The best order of 6 unequal inverse-square repellers in a linear harmonic trap

6 classical particles move on the x axis: 1 of kind A (charge q = 1, trap energy 0.5x²), 2 of kind B (charge q = 1, trap energy x²), 2 of kind C (charge q = 1, trap energy 2x²) and 1 of kind D (charge q = 4, trap energy 2x²). A pair at distance r adds qq′/r². Find the order in the ground state, and enclose its energy E₀.

Bounds, including the cost of other orders, are rounded outwards (lower ones down, upper ones up), and the closest rival's energy down and its slack up. Percentages come from the printed bounds.

Clusters first. Write each trap energy as kx²/2. The k total 17, so Lagrange's identity bounds the trap energy below by Σ_pairs kk′r²/34, and each pair can be minimized alone.
pair | number | energy | best r | minimum
AB | 2 | (1/17)r² + 1/r² | 2.031 | 0.4851
AC | 2 | (2/17)r² + 1/r² | 1.707 | 0.6860
AD | 1 | (2/17)r² + 4/r² | 2.415 | 1.3720
BB | 1 | (2/17)r² + 1/r² | 1.707 | 0.6860
BC | 4 | (4/17)r² + 1/r² | 1.436 | 0.9701
BD | 2 | (4/17)r² + 4/r² | 2.031 | 1.9403
CC | 1 | (8/17)r² + 1/r² | 1.207 | 1.3720
CD | 2 | (8/17)r² + 4/r² | 1.707 | 2.7440
So E₀ ≥ 19.02. The sum of a triple's three such pair energies has the minimum (certified as below) ABB 1.919 (×1), ACB 2.287 (×4), ABD 4.217 (×2), ACC 3.031 (×1), ACD 5.011 (×2), BCB 2.910 (×2), BBD 5.375 (×1), BCC 3.837 (×2), BCD 6.124 (×4), CCD 7.818 (×1). Each pair lies in 4 triples, and dividing the total by 4 gives E₀ ≥ 20.93. The 15 clusters of 4, divided by 6, give 22.99. The 6 clusters of 5, divided by 4, give 25.08.

In a fixed order each pair energy is convex in x′ − x, so it lies above its tangent at trial positions, a constant force 2qq′/r³. The particles then decouple. With G the net force on one from the others, minimizing kx²/2 − Gx gives E ≥ E_trial − Σ (kx − G)²/(2k) for that whole order. Take ABBCCD at −2.68, −1.69, −0.92, −0.2, 0.5, 1.68. For each later particle, a row gives the distance, the pair energy and the force on that particle.
A₁ | 0.99, 1.0203, 2.0612 | 1.76, 0.32283, 0.3669 | 2.48, 0.16259, 0.1311 | 3.18, 0.09889, 0.0622 | 4.36, 0.21042, 0.0965
B₂ | 0.77, 1.68663, 4.3808 | 1.49, 0.45043, 0.6046 | 2.19, 0.2085, 0.1904 | 3.37, 0.35221, 0.209
B₃ | 0.72, 1.92901, 5.3584 | 1.42, 0.49593, 0.6985 | 2.6, 0.59172, 0.4552
C₄ | 0.7, 2.04082, 5.8309 | 1.88, 1.13173, 1.204
C₅ | 1.18, 2.87274, 4.869
particle | G | kx | slack
A₁ | −2.7179 | −2.68 | 0.00072
B₂ | −3.3236 | −3.38 | 0.00080
B₃ | −1.7644 | −1.84 | 0.0014
C₄ | −0.9408 | −0.8 | 0.0025
C₅ | 1.913 | 2 | 0.00095
D₆ | 6.8337 | 6.72 | 0.0016
The rows' pair energies sum to 1.81503 + 2.69777 + 3.01666 + 3.17255 + 2.87274, and the trap adds 13.51850. The minimum for ABBCCD is therefore in [27.0852, 27.0933].

trial for ABBCCD | lower | upper | gap/E₀
equal spacing 0.9 from −2.85, matched to the equilibrium | 5 | 30 | 92%
equilibrium rounded to 0.1 | 26.77 | 27.11 | 1.3%
equilibrium rounded to 0.01 | 27.0852 | 27.0933 | 0.030%
equilibrium rounded to 0.001 | 27.092445 | 27.092535 | 0.00033%
Measured from the final upper bound, the cluster bounds leave 30%, 23%, 15% and 7.4%.

The closest rival, ABCCBD, taken at −2.54, −1.52, −0.73, −0.03, 0.67, 1.82, has the unbalanced forces 0.035, −0.142, 0.272, −0.412, 0.211, 0.037, so it can't go below its energy less its slack, 27.430 − 0.048 = 27.382. Certifying all 90 orders (up to reflection) at their equilibria, in interval arithmetic, took 0.2 s. The table has the lowest 14 and the highest two.
rank | order | spacings | E, at least
1 | ABBCCD | 0.99, 0.77, 0.72, 0.70, 1.19 | 27.092527
2 | ABCCBD | 1.01, 0.80, 0.69, 0.71, 1.15 | 27.428
3 | ADCCBB | 1.46, 1.12, 0.70, 0.75, 0.84 | 27.725
4 | ABCBCD | 1.01, 0.79, 0.68, 0.69, 1.18 | 27.804
5 | ABCCDB | 1.02, 0.80, 0.71, 1.08, 1.23 | 28.18
6 | ADCBCB | 1.46, 1.11, 0.69, 0.69, 0.87 | 28.91
7 | BABCCD | 0.80, 0.76, 0.71, 0.70, 1.18 | 28.94
8 | ADBCCB | 1.45, 1.09, 0.69, 0.70, 0.88 | 28.96
9 | ACBCBD | 1.05, 0.70, 0.68, 0.70, 1.14 | 29.00
10 | BACCBD | 0.81, 0.78, 0.69, 0.70, 1.15 | 29.17
11 | ACCBBD | 1.06, 0.71, 0.67, 0.69, 1.13 | 29.35
12 | ABDCCB | 1.01, 1.14, 1.04, 0.71, 0.88 | 29.37
13 | ACBBCD | 1.04, 0.69, 0.67, 0.68, 1.17 | 29.45
14 | BACBCD | 0.81, 0.78, 0.67, 0.68, 1.17 | 29.59
89 | CBBADC | 0.68, 0.65, 0.64, 0.98, 1.02 | 39.46
90 | CBADBC | 0.67, 0.65, 0.98, 0.99, 0.69 | 39.66
The first equilibrium's energy is at most 27.092528. So 27.092527 ≤ E₀ ≤ 27.092528, and the ground state is ABBCCD. Any inequivalent order costs at least 0.33 more, about 1.2% of E₀.